Which operators carry a lower bound: 3 electrons in 4 orbitals of Be₃⁺ as a straight chain with spacing 3.15 Å

Be₃⁺, as a straight chain with spacing 3.15 Å. It lies along z. We keep 3 electrons in 4 localized ROHF/def2-SVP orbitals of the doublet, and freeze the other 8. Filled in the mean field: 1 = σ(Be2–Be3). Half filled: 2 = σ*(Be1–Be2–Be3). Empty: 3 = py(Be2), 4 = pz(Be3).

Let a_p and b_p remove an up and a down electron from orbital p, and E_pq = a_p†a_q + b_p†b_q. Then H = Σ h_pq E_pq + ½ Σ (pq|rs) (E_pq E_rs − δ_qr E_ps) is defined by these rounded integrals, with h_pq = h_qp and (pq|rs) = (qp|rs) = (rs|pq). Any others are set to zero. That can drop small repulsion integrals, apart from their mean field, which we add to h. With that and the rounding, this H is only a model of the active space. Energies are in millihartree.
h11 = −993, h22 = −820, h33 = −743, h44 = −790, h12 = 1, h14 = 55, h24 = −3
(11|11) = 310, (11|22) = 211, (11|33) = 210, (11|44) = 311, (22|22) = 240, (22|33) = 270, (22|44) = 191, (33|33) = 370, (33|44) = 164, (44|44) = 375
(12|12) = 50, (13|13) = 15, (14|14) = 53, (23|23) = 47, (24|24) = 26, (34|34) = 3
(11|12) = 30, (11|14) = −37, (11|24) = 3, (22|12) = −31, (22|14) = −5, (22|24) = −20, (33|12) = −66, (33|14) = −11, (33|24) = −42, (44|12) = 63, (44|14) = −9, (44|24) = 36
(12|14) = 3, (12|24) = 27, (13|23) = −25, (13|34) = 6, (14|24) = 24, (23|34) = −11

E₀ is the lowest energy of this finite-basis H for N↑ = 2 up and N↓ = 1 down electrons. Write u_p = a_p†a_p and d_p = b_p†b_p for the occupations. ⟨H⟩ is linear in the moments, the expectation values of normal-ordered products, which make up the reduced density matrices (RDMs). As H is real, we can take the state to be real, so that a product and its adjoint have the same moment. Minimizing ⟨H⟩ over all values of the moments that meet a chosen set of necessary conditions is a semidefinite program, and gives a lower bound (the variational 2-RDM method, or bootstrap).

The N-representability conditions that we impose are:
- Sum rules: ⟨(N↑ − 2)X⟩ = ⟨(N↓ − 1)X⟩ = 0, where X is 1, a_p†a_q or b_p†b_q.
- Box bounds: a product of occupations has a moment between 0 and 1, and any other moment is within ±0.5.
- ⟨A†A⟩ ≥ 0 for each single operator A that is a product of one or two creators or annihilators.
- The square O†O has ⟨O†O⟩ ≥ 0 for every real combination O of the operators in a chosen basis, so that their moment matrix ⟨A†B⟩ is positive semidefinite. It has a block for each way of changing N↑ and N↓: a†a (with b†b and 1), a†b, b†a, aa, ba, bb, a†a†, a†b†, b†b†, a, b, a† and b†. Complete blocks give the P (pair), Q (hole pair) and G (particle–hole) conditions.

This H is small enough to diagonalize, so we do that first. To make a trial state, we take the main kets of the exact lowest state, and optimize and round their amplitudes. This trial state, which we don't normalize, gives an upper bound. In its kets, pq creates the singlet pair a_p†b_q† + a_q†b_p†, pp creates a_p†b_p†, and a lone p creates a_p†.
ψ = 50|11 2⟩ − 8|12 4⟩ − 7|44 2⟩ + 5|11 4⟩ − 3|14 2⟩ + 3|22 1⟩ − 3|33 1⟩ + 3|44 1⟩ − 2|33 2⟩
Its energy is U ≈ −2141.308, and its correlation energy, counted from its first ket, is 17.3. The orbitals hold 1.91, 0.99, 0.01 and 0.09 electrons. By the gap we mean U minus the lower bound, and by a gain or loss a rise or fall of the lower bound. We also use E₀ to judge our progress and decide when to stop.

We start with all 137 operators in the basis. The bound is then −2141.452, and the gap is 0.144. Adding the T1 and T2 conditions as well, ⟨O†O + OO†⟩ ≥ 0 for every cubic O, would leave 0.144. The question is which of our operators the bound needs, if we let the gap grow to a limit of about 6.1. Choices are made before rounding, and ties or very near ties are broken arbitrarily. Gains, losses and computed bounds follow from the rounded gaps, so a very small gain or loss shows as zero. Moments, matrix entries, weights and other diagnostics are each rounded from unrounded values, so they can disagree in the last digits, or show as zero when small. Numbers are computed in floating point unless they are called proved. Proved bounds are rounded outwards, and the windows between them come from the printed numbers, as do percentages. By the minimizer we mean the optimal moments, taken near their analytic centre if they aren't unique.

Leaving aside the smallest blocks:
block | operators | gap without it | gap with no other block
a†a | 33 | 1.187 | 9.86
a†b | 16 | 0.271 | 372
b†a | 16 | 0.144 | 929
aa | 6 | 0.144 | 1564
ba | 16 | 5.21 | 331
bb | 6 | 0.144 | 1576
a†a† | 6 | 0.144 | 1564
a†b† | 16 | 0.144 | 570
b†b† | 6 | 0.144 | 1587

The dual solution is a certificate: it writes ⟨H⟩ as the bound plus nonnegative terms, such as weighted squares. A term's slack is its value in ψ, so the slacks add up to the gap and show where the bound, or ψ, falls short. In a tight certificate, an operator's square can therefore have a large weight only if the operator nearly annihilates ψ. A certificate's split into squares isn't unique, so squares that we quote in different places can come from different splits.

These are some of the certificate's main squares:
weight | operator | slack
310 | b3a3 + 0.13 b2a2 − 0.08 b2a4 − 0.07 b1a2 + … | 0.06
288 | b4a4 + 0.17 b2a4 + 0.14 b1a1 + 0.1 b4a2 + … | 0.003
115 | b1a4 + 0.44 b2a4 + 0.33 b4a1 + 0.24 b4a2 + … | 0.001
78 | a1†b4 + 0.22 a2†b2 + 0.18 a1†b1 − 0.15 a4†b1 + … | 0.0002
42 | u4 − 0.87 d2 + 0.75 u1 − 1.02 + … | 0.02
31 | d4 + 0.87 a1†a2 + 0.7 d1 − 0.59 + … | 0.01
30 | b2a4 + 0.32 b4a2 + 0.21 b2a2 + 0.2 b1a2 + … | 0.001
To see why b3a3 and b1a2 go together, note that b3a3|33 1⟩ = −b1a2|11 2⟩. These kets have amplitudes −3 and 50 in ψ, so they cancel in b3a3 − 0.06 b1a2. Its square averages to 0.0015 in ψ, against 0.0048 for b3a3 alone.
Note that b4a4|44 2⟩ = b1a1|11 2⟩. These kets have amplitudes −7 and 50 in ψ, so they cancel in b4a4 + 0.14 b1a1. Its square averages to 0.0035 in ψ, against 0.021 for b4a4 alone.
Since b4a1 takes an electron from the nearly empty pz(Be3), it nearly annihilates ψ, and its square averages to only 0.0067 there.

We first remove the whole of blocks b†a, aa, bb, a†a†, a†b†, b†b†, a, b, a† and b†, which leaves a gap of 0.148. We then try removing each operator in turn, and drop a1†a3, a2†a3, a3†a1, a3†a2, u3, a3†a4, a4†a3, b1†b3, b2†b3, b3†b1, b3†b2, d3, b3†b4, b4†b3, a2†b3, a3†b4, a4†b2, a4†b3 and b4a3, which add little. That leaves a gap of 0.154. From here we remove one operator at a time. Removing an operator is like adding an infinite ε to its diagonal entry in the moment matrix. As ε grows, the bound falls at the rate Z, the operator's diagonal entry in the certificate's Gram matrix. But Z shrinks as other operators take over, at first over the range r = −Z/(dZ/dε). So Zr is a rough guide to the loss. It is usually too low, and far too low if the others can't take over fully. One extra solve gives Z and r for every operator, from the interior-point solver's Hessian on the central path at a barrier weight of gap/200. The first time, we try every removal by solving again. After that we try the four with the least Zr, five at random, and those that lost least when last tried. We take the one that loses least, and the tables show it with a random sample of the others that we tried.

Next we remove a3†b2, which leaves a gap of 0.164.

With 45 operators left, the gap is 0.164. We try 12 removals, and show 7.
operator | Z | r | Zr | loss
u2 | 10 | 0.00086 | 0.009 | 0.015
a4†a1 | 0.59 | 0.017 | 0.010 | 0.013
b1†b4 | 71 | 0.00046 | 0.033 | 0.021
b4†b2 | 7.1 | 0.0019 | 0.013 | 0.018
a2†b4 | 49 | 0.00032 | 0.016 | 11.03
a4†b4 | 25 | 0.00020 | 0.005 | 3.01
b1a3 | 47 | 0.0010 | 0.047 | 0.149
We remove a4†a1, which moves an electron from σ(Be2–Be3) to pz(Be3).

With 44 operators left, the gap is 0.177. We try 12 removals, and show 7.
operator | Z | r | Zr | loss
u2 | 15 | 0.0015 | 0.023 | 0.043
a4†a2 | 0.85 | 0.024 | 0.020 | 0.050
b1†b4 | 38 | 0.0022 | 0.084 | 0.117
b4†b2 | 6.4 | 0.0031 | 0.020 | 0.035
b3a1 | 26 | 0.0034 | 0.088 | 0.104
b2a3 | 56 | 0.0016 | 0.090 | 11.10
b3a4 | 14 | 0.00035 | 0.005 | 11.04
We remove b4†b2, which moves an electron from σ*(Be1–Be2–Be3) to pz(Be3). That makes d1 matter more: its loss rises from 0.048 to 0.088.

With 43 operators left, the gap is 0.212. We try 15 removals, and show 7.
operator | Z | r | Zr | loss
u2 | 17 | 0.0024 | 0.041 | 0.073
a4†a2 | 0.58 | 0.052 | 0.030 | 0.068
d1 | 23 | 0.0014 | 0.032 | 0.088
b2†b1 | 1.0 | 0.11 | 0.11 | 0.115
b4†b1 | 0.41 | 0.066 | 0.027 | 0.035
a1†b1 | 60 | 0.0024 | 0.14 | 0.307
b4a1 | 35 | 0.00089 | 0.031 | 6.14
We remove b4†b1, which moves an electron from σ(Be2–Be3) to pz(Be3).

With 42 operators left, the gap is 0.247. We try 12 removals, and show 6.
operator | Z | r | Zr | loss
a1†a4 | 14 | 0.012 | 0.17 | 0.204
b1†b4 | 31 | 0.0028 | 0.087 | 0.969
b2†b1 | 1.1 | 0.17 | 0.19 | 0.159
b2†b4 | 36 | 0.0038 | 0.14 | 0.311
a1†b3 | 63 | 0.0016 | 0.10 | 0.041
a2†b4 | 47 | 0.00061 | 0.029 | 11.07
We remove a1†b3, which moves an electron from py(Be2) to σ(Be2–Be3) and flips its spin.
The new minimizer has ⟨u1d3⟩ = 0.0054 (0.0033 in ψ). For A = a1†b3 and B = a3†b1,
⟨A†A⟩ = ⟨d3⟩ − ⟨u1d3⟩ = 0.0004
⟨A†B⟩ = −⟨a1†b1†b3a3⟩ = 0.040, ⟨B†B⟩ = ⟨d1⟩ − ⟨u3d1⟩ = 0.94
So O = A − 0.04B has ⟨O†O⟩ = −0.0013, against 0.00003 in ψ.

Next we remove a3†b1, which leaves a gap of 0.288.

With 40 operators left, the gap is 0.288. We try 9 removals, and show 5.
operator | Z | r | Zr | loss
u2 | 19 | 0.0029 | 0.055 | 0.108
a4†a2 | 0.61 | 0.063 | 0.038 | 0.084
a2†b4 | 44 | 0.00080 | 0.035 | 11.08
a3†b3 | 11 | 0.00063 | 0.007 | 20.01
b4a1 | 25 | 0.0010 | 0.025 | 6.14
We remove a4†a2, which moves an electron from σ*(Be1–Be2–Be3) to pz(Be3). That makes d1 matter more: its loss rises from 0.130 to 0.223.

With 39 operators left, the gap is 0.372. We try 19 removals, and show 7.
operator | Z | r | Zr | loss
u2 | 18 | 0.0027 | 0.049 | 0.086
d1 | 36 | 0.0017 | 0.061 | 0.223
b1†b2 | 15 | 0.020 | 0.30 | 1.111
b2†b1 | 1.0 | 0.17 | 0.17 | 0.304
a2†b4 | 36 | 0.00065 | 0.023 | 11.08
a4†b1 | 6.0 | 0.062 | 0.37 | 0.967
a4†b4 | 32 | 0.0015 | 0.048 | 3.08
We remove u2, which counts the up electrons in σ*(Be1–Be2–Be3).

With 38 operators left, the gap is 0.458. We try 17 removals, and show 7.
operator | Z | r | Zr | loss
a1†b1 | 72 | 0.0090 | 0.65 | 1.158
a4†b4 | 14 | 0.0014 | 0.020 | 3.05
b2a1 | 8.6 | 0.019 | 0.16 | 49.5
b3a1 | 8.7 | 0.010 | 0.087 | 0.138
b3a2 | 134 | 0.0026 | 0.35 | 0.389
b2a3 | 73 | 0.0044 | 0.32 | 11.83
b1a4 | 77 | 0.014 | 1.1 | 7.24
We remove b3a1, which takes a pair from σ(Be2–Be3) and py(Be2). That makes the constant matter more: its loss rises from 5.50 to 45.2.
The new minimizer has ⟨d3a1†a2⟩ = 0.0048 (0.0022 in ψ; coefficient −132 in ⟨H⟩, counting every term with this moment), ⟨u2d3⟩ = 0 (0.0015 in ψ) and ⟨u1d3⟩ = 0.006. For O = b3a2 − 0.5 b3a1,
⟨O†O⟩ = ⟨u2d3⟩ + 0.25⟨u1d3⟩ − ⟨d3a1†a2⟩ = 0.0000 + 0.0015 − 0.0048 = −0.0033, against 0.00009 in ψ.

With 37 operators left, the gap is 0.596. We try 18 removals, and show 8.
operator | Z | r | Zr | loss
a1†a2 | 29 | 0.036 | 1.0 | 2.043
a1†a4 | 9.4 | 0.014 | 0.13 | 12.36
a2†a4 | 15 | 0.0063 | 0.095 | 13.92
b2†b1 | 0.61 | 0.18 | 0.11 | 0.408
a3†b3 | 57 | 0.00017 | 0.010 | 60.0
b3a2 | 46 | 0.00059 | 0.027 | 0.253
b4a2 | 19 | 0.0088 | 0.17 | 11.61
b3a4 | 43 | 0.00035 | 0.015 | 11.24
We remove b3a2, which takes a pair from σ*(Be1–Be2–Be3) and py(Be2). That makes d1 matter more: its loss rises from 33.9 to 52.1.
The new minimizer has ⟨d3a2†a4⟩ = 0.009 (0.000 in ψ; coefficient −84 in ⟨H⟩), ⟨u2d3⟩ = 0 and ⟨u4d3⟩ = 0.000. For O = b3a2 − b3a4,
⟨O†O⟩ = ⟨u2d3⟩ + ⟨u4d3⟩ − 2⟨d3a2†a4⟩ = 0.0000 + 0.0000 − 0.0180 = −0.0180, against 0.0015 in ψ.

With 36 operators left, the gap is 0.849. We try 12 removals, and show 7.
operator | Z | r | Zr | loss
a2†a1 | 27 | 0.034 | 0.92 | 14.64
b2†b1 | 0.66 | 0.31 | 0.20 | 0.615
a2†b1 | 38 | 0.016 | 0.61 | 26.24
a2†b2 | 56 | 0.016 | 0.90 | 48.3
a2†b4 | 34 | 0.0010 | 0.034 | 11.29
b4a1 | 25 | 0.0028 | 0.070 | 6.22
b3a4 | 24 | 0.0010 | 0.024 | 12.46
We remove b2†b1, which moves an electron from σ(Be2–Be3) to σ*(Be1–Be2–Be3).

With 35 operators left, the gap is 1.464. We try 15 removals, and show 5.
operator | Z | r | Zr | loss
b1†b4 | 48 | 0.017 | 0.82 | 15.71
d2 | 30 | 0.0055 | 0.17 | 15.26
b2†b4 | 27 | 0.012 | 0.32 | 0.471
a1†b1 | 74 | 0.010 | 0.74 | 16.42
b4a1 | 36 | 0.0015 | 0.054 | 6.19
We remove b2†b4, which moves an electron from pz(Be3) to σ*(Be1–Be2–Be3).
The new minimizer has ⟨d4b1†b2⟩ = −0.008 (0.000 in ψ; coefficient 78 in ⟨H⟩) and ⟨a1†b2†b4a2⟩ = −0.027 (−0.021 in ψ; coefficient 54 in ⟨H⟩). For A = b2†b4, B = a2†a1, C = b1†b4 and D = d2,
⟨A†A⟩ = ⟨d4⟩ − ⟨d2d4⟩ = 0.0239
⟨A†B⟩ = ⟨a1†b2†b4a2⟩ = −0.0268, ⟨B†B⟩ = ⟨u1⟩ − ⟨u1u2⟩ = 0.0484
⟨A†C⟩ = −⟨d4b1†b2⟩ = 0.0079, ⟨B†C⟩ = ⟨a1†b1†b4a2⟩ = 0.0118, ⟨C†C⟩ = ⟨d4⟩ − ⟨d1d4⟩ = 0.0239
⟨A†D⟩ = ⟨b2†b4⟩ = 0.0138, ⟨B†D⟩ = ⟨d2a1†a2⟩ = −0.0042, ⟨C†D⟩ = ⟨d2b1†b4⟩ = 0.0002, ⟨D†D⟩ = ⟨d2⟩ = 0.041
So O = A + 0.7B − 0.6C − 0.3D has ⟨O†O⟩ = −0.0034, against 0.0083 in ψ.

With 34 operators left, the gap is 1.935. We try 12 removals, and show 7.
operator | Z | r | Zr | loss
u1 | 79 | 0.018 | 1.4 | 5.76
a1†a2 | 27 | 0.053 | 1.4 | 2.44
a1†a4 | 7.4 | 0.014 | 0.10 | 12.29
b1†b2 | 34 | 0.15 | 5.1 | 110.7
a4†b4 | 35 | 0.0013 | 0.046 | 3.04
b2a3 | 49 | 0.0090 | 0.44 | 12.23
b3a3 | 283 | 0.11 | 31 | 146.6
We remove a1†a2, which moves an electron from σ*(Be1–Be2–Be3) to σ(Be2–Be3). That makes d1 matter more: its loss rises from 55.6 to 81.8.
The new minimizer has ⟨u2⟩ = 0.896 (0.96 in ψ), ⟨u4a1†a2⟩ = −0.050 (−0.017 in ψ; coefficient 78 in ⟨H⟩), ⟨u4⟩ = 0.10 and ⟨u1u2⟩ = 0.894. For O = a1†a2 + 0.4 u4,
⟨O†O⟩ = [⟨u2⟩ − ⟨u1u2⟩] + 0.16⟨u4⟩ + 0.8⟨u4a1†a2⟩ = 0.002 + 0.016 − 0.040 = −0.022, against 0.025 in ψ.

Every removal that we try now would take the gap past our limit, so we stop. A check of all the removals shows that the cheapest, of a4†b4, would raise it to 8.04. We end with these 33 operators, for which the bound is −2145.69 and the gap is 4.38:
Block a†a: 1, u1, a1†a4, a2†a1, a2†a4, u4, d1, b1†b2, b1†b4, d2, d4
Block a†b: all but a1†b3, a2†b3, a3†b1, a3†b2, a3†b4, a4†b2 and a4†b3
Block ba: all but b3a1, b3a2 and b4a3

Losses don't add. Two operators that can stand in for each other lose more together than the sum, and two that need each other lose less. We try a random 40 of the 378 pairs that share an orbital or a block. These are the three that lose most relative to the sum, the two that lose least, and three more at random:
A | B | without A | without B | without both
1 | a2†a4 | 183.8 | 91.2 | 198.5
u4 | b1a4 | 78.7 | 16.48 | 148.4
d1 | b2a1 | 81.8 | 49.3 | 134.9
b1†b2 | b1a4 | 125.9 | 16.48 | 214.8
b1†b4 | b2a1 | 51.4 | 49.3 | 100.8
a1†b1 | a2†b2 | 48.1 | 74.3 | 94.6
a2†b1 | b2a1 | 34.3 | 49.3 | 85.1
a2†b1 | b1a4 | 34.3 | 16.48 | 58.9

For a proof in whole numbers, we take the conditions that we chose, and leave out operators or split blocks wherever that loses little. We then search for whole numbers near their sum-of-squares certificate for 10⟨H⟩, by lattice reduction and simulated annealing, having found nothing good enough for 4⟨H⟩. Each Gram matrix Z below is given by its lower triangle. It is positive semidefinite, since in Gaussian elimination every pivot is positive, and so Σ Z_AB ⟨A†B⟩ ≥ 0.

1: 3799
d4: −2471 1625
d1: −2232 1452 1325
u4: −1981 1267 1164 1062
u1: −1526 995 883 792 627
b1†b2: −1245 800 727 663 503 417
a2†a1: −1060 663 624 589 420 364 343
a1†a4: 228 −215 −130 −27 −108 −34 56 337
b1†b4: 901 −573 −515 −488 −374 −310 −273 0 245
a2†a4: −760 529 448 349 310 227 150 −211 −149 239
d2: −718 473 437 368 274 227 195 −54 −150 153 156
Pivots: 3799, 18, 14, 3.0, 0.10, 0.40, 1.5, 12, 2.1, 0.13, 0.34

a1†b4: 1770
a1†b2: −391 1499
a1†b1: −5 −65 1165
a3†b3: −60 250 −150 934
a4†b4: 410 23 −310 −30 923
a2†b2: −181 −175 −436 −470 11 559
a2†b4: −285 −162 69 110 345 −169 540
a2†b1: −219 −65 −297 250 −145 13 45 234
a4†b1: −211 82 162 132 −96 −135 77 23 73
Pivots: 1770, 1413, 1162, 876, 734, 48, 31, 6.5, 0.01

b3a3: 2456
b4a4: 30 1981
b1a4: 60 412 596
b4a1: 60 645 220 555
b2a4: −110 780 257 263 349
b4a2: −110 596 244 342 271 288
b2a2: 470 260 43 108 67 51 130
b1a2: −250 317 25 99 135 105 −7 81
b1a1: 150 319 32 109 112 84 71 39 63
b2a1: −250 240 64 59 114 89 −20 64 22 59
Pivots: 2456, 1981, 509, 330, 17, 18, 1.6, 0.06, 0.01, 0.02

b3a4: 822
b2a3: −110 393
b1a3: 192 −370 359
Pivots: 822, 378, 0.77

Single squares, with |O|² = O†O: 773|a1†b3|²
Sum rules: (N↑ − 2)(−4957 + 714 u1 − 820 a1†a2 − 340 a1†a4 + 1239 u2 − 620 a2†a4 + 991 u3 + 619 u4 + 259 d1 − 580 b1†b2 − 220 b1†b4 + 825 d2 − 840 b2†b4 + 696 d3 + 158 d4) + (N↓ − 1)(−7745 + 2177 u1 − 1320 a1†a2 − 220 a1†a4 + 2004 u2 − 840 a2†a4 + 1482 u3 − 4053 d1 − 820 b1†b2 − 340 b1†b4 − 3544 d2 − 620 b2†b4 − 2742 d3 − 4479 d4)
Subtract the averages of all these from 10⟨H⟩. For example, these coefficients of 10⟨H⟩ split as follows:
⟨a1†a4⟩: 1100 = 540 (a†a) + 560 (sum rules)
⟨b1†b4⟩: 1100 = 772 (a†a) − 112 (a†b) + 440 (sum rules)
⟨u1b1†b2⟩: 600 = 1006 (a†a) + 130 (a†b) + 44 (ba) − 580 (sum rules)
⟨u1b1†b4⟩: −740 = −748 (a†a) + 10 (a†b) + 218 (ba) − 220 (sum rules)
⟨u2a1†a4⟩: −640 = −300 (a†a) − 340 (sum rules)
⟨d1a1†a4⟩: −740 = −260 (a†a) − 324 (a†b) + 64 (ba) − 220 (sum rules)
⟨a1†b1†b4a4⟩: 1060 = 422 (a†b) + 638 (ba)
⟨u2b1†b2⟩: −620 = −26 (a†b) − 14 (ba) − 580 (sum rules)
⟨a2†b1†b2a4⟩: 540 = 270 (a†b) + 270 (ba)
The remainder is −21458 + 245⟨u1u3⟩ + 31⟨u2u4⟩ + 122⟨u4d3⟩ + 8750⟨d1d2⟩ + 8745⟨d1d3⟩ + 8453⟨d1d4⟩ + 8516⟨d2d3⟩ + 8727⟨d2d4⟩ + 8831⟨d3d4⟩, which by the box bounds is at least −21458.
So E₀ ≥ −21458/10. The computed bound was −2145.69, so this shorter proof gives up 0.11.

With the trial state, we have proved −2145.80 ≤ E₀ ≤ −2141.30, a window of 4.50, or 26% of ψ's correlation energy. Our earlier diagonalization gave E₀ ≈ −2141.45, so the lower bound is off by 4.35 and the upper by 0.15.